A negative trion: a lower bound from the local energy, built term by term

Particles 1, 2 and 3 move with masses 1, 1 and 1.25 and charges −1, −1 and 1, and their centre of mass is at rest. The distances of 1 and 2 from 3 are a and b, and from each other u. Throughout, ∇² stands for Σ∇ᵢ²/mᵢ and ∇f·∇g for Σ∇ᵢf·∇ᵢg/mᵢ, summed over the moving particles. E is the ground-state energy. In units with ħ = 1, in which the Coulomb energy of unit charges at unit distance is 1,
  H = −∇²/2 + V, with V = −1/a − 1/b + 1/u.
A large variational calculation gives E ≈ −0.29067 (computed), and the continuum starts at −5/18. The task is to prove a lower bound without a basis set.

Use Hylleraas's coordinates s = a + b, t = a − b and u. Let p = ab, and let c = (a² + b² − u²)/(2ab) be the cosine of the angle at 3. So V = 1/u − s/p, and the configurations are |t| ≤ u ≤ s. The lowest state is unique and has no nodes, so it is a function of s, t and u that is even in t. With Δ = ∇²,
  |∇s|² = 18/5 + 8c/5, |∇t|² = 18/5 − 8c/5, |∇u|² = 2, ∇s·∇t = 0, ∇s·∇u = s(1 − c)/u, ∇t·∇u = t(1 + c)/u, Δs = 18s/(5p), Δt = −18t/(5p), Δu = 4/u.

The local energy of φ = exp(−S) is
  W = Hφ/φ = V + ΔS/2 − |∇S|²/2.
For any state ψ of this form, integration by parts gives ⟨ψ|H − W|ψ⟩ = ∫|∇ψ − ψ∇φ/φ|²/2 ≥ 0, so E ≥ inf W (Barta's inequality). Here S must be finite inside the region. It may have cusps, but no kink across a surface, which would add a delta function to W. W is concave in the coefficients of S, so optimizing them is a convex problem with one constraint for each configuration, and only a few constraints are active. Adding a multiple of f to S changes W at the rate Δf/2 − ∇S·∇f. It can raise the best bound by at most its coefficient times the sum of these rates, weighted by the active constraints' Lagrange multipliers. Limits are for ε → 0⁺. Where W diverges, the constraint is that its leading coefficient is not negative, and the rates are those of that coefficient. The rates use the printed coefficients. Multipliers and optimized values are only computed. The multipliers add up to 1, apart from those where W diverges, and negligible ones are left out. “Proved” means that W ≥ the bound, with its denominators cleared, was verified rigorously for all configurations by Bernstein subdivision. Proved bounds are rounded down, and the gaps and their percentages come from the bounds and E as printed.

Start with S = αs + βu, for which
  W = (2β + 1)/u − 9α²/5 − β² − αβs(1 − c)/u + (9α − 5)s/(5p) − 4α²c/5.
With β = 0 and α = 0.56, E ≥ −0.82 is proved, which leaves a gap of 0.53 to the computed E.
At the optimum, the active constraints are:
  (1) s = 2/ε, t = 1/ε, u = 1/ε (both far away, in line on the same side of 3): W → −2.6α² − β², multiplier 1
  (2) s = 5 + ε, t = 5, u = 5 (particle 2 at 3, in line on the same side of 3): εW → 3.6α − 2, multiplier 0.8

Each new term comes from a scan of simple ones, with constants sized from the variational wave function. Every candidate in turn is added, with all the coefficients roughly optimized, and one is picked by how much of the gap it closes, with a penalty for a long Δf. The other candidates shown are sampled afterwards, favouring those that gain, but leaving out any that beat it or nearly tie. Pairs of the candidates shown are tried too, though some may be skipped. A pair is kept only if it looks clearly better than those tried that include the term picked and have no tiny coefficient. The search also tries dropping a term that it added earlier, or changing any constant in it. These tries are reported only when they are adopted.

Round 1. About 90 candidates are tried for a term γf, including these:
  f = ln(200 + s² + t²), Δf = 16(2700 + 7s² + 7t² + 4u²)/(5(200 + s² + t²)²).
  f = st²/(s² + t²), Δf = 4s(5s⁶ − 69s⁴t² + 8s⁴u² − 41s²t⁴ − 32s²t²u² + 33t⁶ + 24t⁴u²)/(5(s² + t²)³(s² − t²)).
  f = u², Δf = 12. It makes ε²W → −4γ² at s = 1/ε, t = 0, u = 1/ε, so γ = 0.
  f = 1/(50 + s + u), Δf = −4/(u(50 + s + u)²) − 18s/(5p(50 + s + u)²) + 8(7 + 2c)/(5(50 + s + u)³) + 4s(1 − c)/(u(50 + s + u)³).
  f = t²/(s + u), Δf = 4(9 − 4c)/(5(s + u)) − 36t²/(5p(s + u)) − 4t²(2 + c)/(u(s + u)²) − 18st²/(5p(s + u)²) + 4st²(1 − c)/(u(s + u)³) + 8t²(7 + 2c)/(5(s + u)³).
  f = ln(5 + a) + ln(5 + b), Δf = 18/(5a(5 + a)) − 9/(5(5 + a)²) + 18/(5b(5 + b)) − 9/(5(5 + b)²).
With all the coefficients optimized again:
  f | rates at (1), (2) | weighted sum | best γ | bound
  ln(200 + s² + t²) | 0, 0 | 0 | no gain (meaning under about 1% of what is left to gain)
  st²/(s² + t²) | 0.35, −1.8 | −1.1 | −0.15 | −0.65
  1/(50 + s + u) | 0, −0.001 | −0.0008 | no gain
  t²/(s + u) | 0.32, −4.5 | −3.3 | −0.12 | −0.50
  ln(5 + a) + ln(5 + b) | 0, 0.72 | 0.58 | 3.4 | −0.43
Keep ln(5 + a) + ln(5 + b), so that S = αs + βu + γ(ln(5 + a) + ln(5 + b)).
With γ = 3.4, β = 0.1 and α = −0.003, E ≥ −0.429 is proved, which leaves a gap of 0.14.
At the optimum, the active constraints are:
  (1) s = 8.58, t = 6.35, u = 6.35 (in line on the same side of 3): multiplier 0.67
  (2) s = 1/ε + 2.5, t = 1/ε, u = 1/ε + 2.5 (particle 1 far away, in line on opposite sides of 3): W → −α² − 2αβ − 0.16αγ − β² − 0.16βγ − 0.02304γ² + 1.44α + 0.20736γ − 0.8, multiplier 0.33
Constraint (1) lies on u = t, where
  W = (2β + 1)/t + 36γ/(5(10 + s − t)(s − t)) − 18γ/(5(10 + s − t)²) + 18γ/(5(5 + 0.5s + 0.5t)(s + t)) − 9γ/(10(5 + 0.5s + 0.5t)²) + 4(9α − 5)s/(5(s² − t²)) − (β − γ/(10 + s − t) + 0.5γ/(5 + 0.5s + 0.5t))² − 13(α + γ/(10 + s − t) + 0.5γ/(5 + 0.5s + 0.5t))²/5.

Round 2. About 90 candidates are tried for a term δf, including these:
  f = t²/u, Δf = −4t²(1 + c)/u³ + 4(9 − 4c)/(5u) − 36t²/(5up).
  f = t²/(100 + t²), Δf = 4(9 − 4c)/(5(100 + t²)) − 36t²/(5p(100 + t²)) + 4t²(4c − 9)/(100 + t²)² + 36t⁴/(5p(100 + t²)²) + 16t⁴(9 − 4c)/(5(100 + t²)³).
  f = u³/(30 + s)², Δf = 24u/(30 + s)² + 12su(c − 1)/(30 + s)³ − 36su³/(5p(30 + s)³) + 12u³(9 + 4c)/(5(30 + s)⁴).
  f = su²/(500 + s² + t²).
  f = su²/(200 + s² + t²).
One more from the sample is left out, because its weighted sum of rates is unreliable.
With all the coefficients optimized again:
  f | rates at (1), (2) | weighted sum | best δ | bound
  t²/u | −3.0, 0.69 | −1.8 | −0.073 | −0.349
  t²/(100 + t²) | −0.085, 0 | −0.057 | −1.0 | −0.386
  u³/(30 + s)² | 0.062, −3.6 | −1.1 | −0.036 | −0.415
  su²/(500 + s² + t²) | 0.079, −0.73 | −0.19 | −0.10 | −0.418
  su²/(200 + s² + t²) | 0.16, −0.73 | −0.13 | −0.096 | −0.420
Keep t²/u, so that S = αs + βu + γ(ln(5 + a) + ln(5 + b)) + δt²/u.
With δ = −0.074, γ = 1, β = 0.01 and α = 0.276, E ≥ −0.351 is proved, which leaves a gap of 0.060.
At the optimum, the active constraints are:
  (1) s = 9.2, t = 5.9, u = 7.3 (75° apart as seen from 3): multiplier 0.94
  (2) s = 1.5, t = 0, u = 1.5 (in line on opposite sides of 3): multiplier 0.06
Constraint (2) lies on s = u, t = 0, where
  W = (36α + 10β + 26δ − 15)/(5u) + 36γ/(5u(5 + 0.5u)) − 9γ/(5(5 + 0.5u)²) − (α + β + γ/(5 + 0.5u))².

Round 3. About 90 candidates are tried for a term ηf, including these:
  f = t²/(3 + u), Δf = 4(9 − 4c)/(5(3 + u)) − 36t²/(5p(3 + u)) − 4t²(2 + c)/(u(3 + u)²) + 4t²/(3 + u)³.
  f = t²u/s², Δf = 4t²(1 + 2c)/(s²u) + 4u(9 − 4c)/(5s²) + 12t²u(9 + 4c)/(5s⁴) − 72t²u/(5s²p).
  f = t²/(10 + u), Δf = 4(9 − 4c)/(5(10 + u)) − 36t²/(5p(10 + u)) − 4t²(2 + c)/(u(10 + u)²) + 4t²/(10 + u)³.
  f = u²/(s + u), Δf = 4(15s³ − 5st² − 10su² − 10t²u − 8u³)/(5(s + u)²(s² − t²)).
With all the coefficients optimized again:
  f | rates at (1), (2) | weighted sum | best η | bound
  t²/(3 + u) | −0.20, 1.2 | −0.12 | −0.050 | −0.344
  t²u/s² | 0.51, 3.5 | 0.69 | 0.016 | −0.339
  t²/(10 + u) | −0.12, 0.45 | −0.086 | −0.035 | −0.347
  u²/(s + u) | 0.080, −0.66 | 0.036 | 0.38 | −0.337
Keep u²/(s + u), so that S = αs + βu + γ(ln(5 + a) + ln(5 + b)) + δt²/u + ηu²/(s + u).
With η = 0.4, δ = −0.06, γ = 1.6, β = −0.29 and α = 0.28, E ≥ −0.34 is proved, which leaves a gap of 0.049.
At the optimum, the active constraints are:
  (1) s = 12.4, t = 8.6, u = 9.4 (50° apart as seen from 3): multiplier 0.67
  (2) s = 1/ε + 2.8, t = 1/ε, u = 1/ε + 2.8 (particle 1 far away, in line on opposite sides of 3): multiplier 0.17
  (3) s = 2.45, t = 0, u = 2.45 (in line on opposite sides of 3): multiplier 0.16
Constraint (2) lies on s = 1/ε + ℓ, t = 1/ε, u = 1/ε + ℓ for some ℓ, where
  W → (36α − 72δ − 9η − 20)/(10ℓ) + 18γ/(5ℓ(5 + 0.5ℓ)) − 9γ/(10(5 + 0.5ℓ)²) − (α + β − δ + 0.5η + 0.5γ/(5 + 0.5ℓ))² − 13(2δ − 0.5γ/(5 + 0.5ℓ))²/5.

Round 4. About 90 candidates are tried for a term ζf, including these:
  f = u/(3 + s)², Δf = 4/(u(3 + s)²) + 4s(c − 1)/(u(3 + s)³) − 36su/(5p(3 + s)³) + 12u(9 + 4c)/(5(3 + s)⁴).
  f = st²/(200 + s² + t²).
  f = ln(20 + u), Δf = 4/(u(20 + u)) − 2/(20 + u)².
  f = st²/(500 + s² + t²).
  f = u²/(10 + s)², Δf = 12/(10 + s)² + 8s(c − 1)/(10 + s)³ − 36su²/(5p(10 + s)³) + 12u²(9 + 4c)/(5(10 + s)⁴).
  f = u²/(30 + s)³, Δf = 12/(30 + s)³ + 12s(c − 1)/(30 + s)⁴ − 54su²/(5p(30 + s)⁴) + 24u²(9 + 4c)/(5(30 + s)⁵).
With all the coefficients optimized again:
  f | rates at (1), (2), (3) | weighted sum | best ζ | bound
  u/(3 + s)² | 0.0062, 0, −0.073 | −0.0075 | −0.47 | −0.334
  st²/(200 + s² + t²) | −0.20, −0.0059, 0.062 | −0.13 | −0.16 | −0.327
  ln(20 + u) | 0.0068, 0, −0.0054 | 0.0037 | 0.51 | −0.337
  st²/(500 + s² + t²) | −0.13, −0.0059, 0.025 | −0.084 | −0.17 | −0.331
  u²/(10 + s)² | 0.026, 0, −0.011 | 0.016 | 0.81 | −0.332
  u²/(30 + s)³ | 0.00014, 0, −0.000010 | 0.000092 | 120 | −0.334
Keep st²/(200 + s² + t²), so that S = αs + βu + γ(ln(5 + a) + ln(5 + b)) + δt²/u + ηu²/(s + u) + ζst²/(200 + s² + t²).
With ζ = −0.17, η = 0.3, δ = −0.04, γ = 1.33, β = −0.2 and α = 0.295, E ≥ −0.328 is proved, which leaves a gap of 0.037.

So far, S = 0.295s − 0.2u + 1.33(ln(5 + a) + ln(5 + b)) − 0.04t²/u + 0.3u²/(s + u) − 0.17st²/(200 + s² + t²)
gives E ≥ −0.328. The gap is 7.1% of the first one, and 290% of the binding energy. Optimized, all the terms give −0.327, and leaving out one that was added earlier would give:
  without ln(5 + a) + ln(5 + b): −0.469
  without t²/u: −0.351
  without u²/(s + u): −0.339

The search went further. Those steps are left out, as each gained little or was not proved, but they did lead to a better bound. The best one proved is E ≥ −0.324, which leaves a gap of 0.033, and comes from
  S = 0.284s − 0.2u + 1.4(ln(5 + a) + ln(5 + b)) − 0.034t²/u + 0.3u²/(s + u) − 0.17st²/(200 + s² + t²) − 0.04 ln(10 + t²).